Weighted clusters for a compass–Γ-type model on the Shastry–Sutherland lattice, K = (−1, −1, −1), Γ = 0.2

Spins 1/2 with Pauli matrices σ = (X, Y, Z) sit on the infinite Shastry–Sutherland lattice (a square lattice with orthogonal diagonal dimers, equivalent to the tiling 3².4.3.4). Its 2D cell has four sites (A1 to A4), and A2(−1,0) is A2 shifted by (−1,0) cells. Each cell's ten bonds form three symmetry classes:
class 1, K₁ = −1: x-bonds A1–A2, A3–A4; y-bonds A1–A2(−1,0), A3–A4(−1,0) (making chains)
class 2, K₂ = −1: z-bonds A1–A3, A1–A3(0,1), A2–A4, A2–A4(0,1) (making chains)
class 3, K₃ = −1: z-bonds A1–A4(−1,1), A2–A3 (making dimers)
H = Σ K σᵞᵢσᵞⱼ + Γ Σ (σᵅᵢσᵝⱼ + σᵝᵢσᵅⱼ) counts each bond once, with Γ = 0.2. Here γ is the bond's own axis, and α and β are the other two. Bound the ground-state energy per site, e.

Bounds are rounded outwards (lower ones down, upper ones up). Gaps and percentages come from the printed numbers.

Let k₁, k₂, k₃ be the means of ⟨σᵞσᵞ⟩ over each class and g₁, g₂, g₃ those of ⟨σᵅσᵝ + σᵝσᵅ⟩ over each class. Then e = −k₁ − k₂ − 0.5 k₃ + 0.2 g₁ + 0.2 g₂ + 0.1 g₃. A symmetry that permutes the bonds' axes permutes X, Y and Z with them, by a rotation that includes time reversal if the permutation is odd. One bond is diagonal in Bell states, with levels 1, 1, −1.4, −0.6. Term by term, e ≥ −(5/2) × 1.4 = −3.5000.

Any state bounds e from above. These repeat a unit along the given cell vectors, perhaps with commuting or disjoint gates on top, so that interval arithmetic can evaluate them on the infinite lattice.
optimized unit | repeated by | e ≤
four unentangled spins | (1,0) (0,1) | −1.5152
four spins with 10 commuting gates exp(−iθSᶻSᶻ), one a bond, in local axes | (1,0) (0,1) | −1.6306
one 16-site cluster | (2,0) (0,2) | −1.6033
one 16-site cluster joined by three 4-site gates | (2,0) (0,2) | −1.6341

For Anderson's cluster bound, spread one cell's total couplings, −4 for k₁, −4 for k₂, −2 for k₃, 0.8 for g₁, 0.8 for g₂ and 0.4 for g₃, over the matching terms in a cluster, to make an operator W. Averaged over its symmetry copies, ⟨W⟩ = 4e in the ground state, so e ≥ λ/4 for its lowest eigenvalue λ. The weights can be tuned, and other terms added with weights that cancel over equivalent places, since neither changes that average. These are five of 38 clusters tried with tuned weights, each the best trade-off of bound and simplicity in its size range, except IV, picked as a weaker contrast:
I, A1 with four of its five neighbours: A1, A4(−1,1), A2(−1,0), A3(0,1), A2
II, A1 with its five neighbours and one further site: A1, A4(−1,1), A2(−1,0), A3(0,1), A2, A3, A4(0,1)
III, A1 with its five neighbours and two further sites: A1, A4(−1,1), A2(−1,0), A3(0,1), A2, A3, A4(0,1), A4
IV, a class-3 bond with its six neighbours: A1, A4(−1,1), A2(−1,0), A3(0,1), A2, A3(−1,1), A3, A2(−1,1)
V, a square with six of its eight neighbours: A1, A2, A4(0,1), A3(0,1), A1(1,0), A4(−1,1), A3, A2(0,1), A2(−1,0), A3(1,1)

The table has certified lower bounds on e, with the number of free weights in brackets. The gap is from a row's best bound to the best trial state's energy, relative to that energy's magnitude, 1.6341.
cluster | sites | bonds by class | equal weights | tuned weights | added pair terms | added four-site terms | gap | seconds
I | 5 | 3+2+1 | −1.8725 | −1.8350 (6) | −1.7328 (39) | −1.7315 (75) | 6.0% | 0.6
II | 7 | 4+4+2 | −1.7822 | −1.7262 (14) | −1.6589 (109) | not run | 1.5% | 6
III | 8 | 5+5+2 | −1.7678 | −1.7158 (18) | −1.6549 (156) | not run | 1.3% | 17
IV | 8 | 4+4+3 | −1.7724 | −1.7313 (6) | −1.6577 (36) | not run | 1.4% | 2
V | 10 | 6+6+4 | −1.7430 | −1.6910 (10) | not run | not run | 3.5% | 2
On III, tuned weights close 39% of the gap from −1.7678 and added pair terms 46%.

Number the sites of V from 1 to 10. Each row's terms share its weight evenly.
for | terms | equal weight | mean in a ground state of that W | tuned weight
k₁ | 1–2, 3–4 | −4/3 | 0.249 | −1.9
k₁ | 1–9, 3–10 | −4/3 | 0.313 | −1.1
k₁ | 2–5, 4–6 | −4/3 | 0.321 | −1
k₂ | 1–4, 2–3 | −4/3 | 0.784 | −3.4
k₂ | 1–7, 3–8 | −4/3 | 0.873 | −0.3
k₂ | 5–10, 6–9 | −4/3 | 0.867 | −0.3
k₃ | 1–6, 3–5 | −1 | 0.727 | −1.6
k₃ | 2–7, 4–8 | −1 | 0.862 | −0.4
g₁ | 1–2, 3–4 | 4/15 | −0.083 | 0.4
g₁ | 1–9, 3–10 | 4/15 | −0.439 | 0.1
g₁ | 2–5, 4–6 | 4/15 | −0.420 | 0.3
g₂ | 1–4, 2–3 | 4/15 | −0.253 | 0.3
g₂ | 1–7, 3–8 | 4/15 | −0.473 | 0.3
g₂ | 5–10, 6–9 | 4/15 | −0.903 | 0.2
g₃ | 1–6, 3–5 | 0.2 | −0.326 | 0.2
g₃ | 2–7, 4–8 | 0.2 | −0.453 | 0.2
Equal weights let g₂ be −0.903 on 5–10 but −0.253 on the equivalent 1–4. Tuning gives these two terms the weights 0.10 and 0.15, and both means become −0.373 in a mixture of the tuned W's lowest states. With these rounded weights, interval Cholesky factorization proves W ≥ −6.7669, so e ≥ −1.6918. The table's −1.6910 comes from a separate certificate, with the weights tuned to seven decimals.

The best lower bound is the table's entry for III with added pair terms, whose certificate isn't printed. So −1.6549 ≤ e ≤ −1.6341, which is 0.1189 to 0.1397 below the unentangled state's −1.5152. Diagonalizing 16 sites with periods (2,0) (0,2) gives an uncertified −1.6359.
uncertified mean | optimum of cluster III | best trial state | difference × coefficient in e
k₁ | 0.2289 | 0.1789 | 0.0500
k₂ | 0.8686 | 0.9070 | −0.0384
k₃ | 0.8661 | 0.9091 | −0.0215
g₁ | −0.1965 | −0.1657 | 0.0062
g₂ | −0.2687 | −0.1941 | 0.0149
g₃ | −0.3124 | −0.2178 | 0.0095
The last column adds up to 0.0207, which differs from cluster III's gap of 0.0208 owing to rounding.

Retuning cluster III, without added terms, at other values of Γ gives these bounds, beside some of its uncertified means:
Γ | e ≥ | g₁ | g₂ | g₃
−0.4 | −2.0672 | 0.80 | 0.75 | 0.74
−0.2 | −1.7411 | 0.57 | 0.42 | 0.46
0 | −1.6054 | 0.001 | 0.00 | 0.0001
0.4 | −1.9658 | −0.56 | −0.74 | −0.70
0.6 | −2.3662 | −0.74 | −0.98 | −0.92
1 | −3.2609 | −0.77 | −1.01 | −0.97
Used as a trial state at another Γ, the original ground state has energy e + (g₁ + g₂ + 0.5 g₃)(Γ − 0.2), which can't be below that row's bound. Since e ≤ −1.6341, Γ = 0.4 gives g₁ + g₂ + 0.5 g₃ ≥ (−1.9658 + 1.6341)/0.2 ≥ −1.659 and Γ = 0 gives g₁ + g₂ + 0.5 g₃ ≤ (−1.6054 + 1.6341)/(−0.2) ≤ −0.143.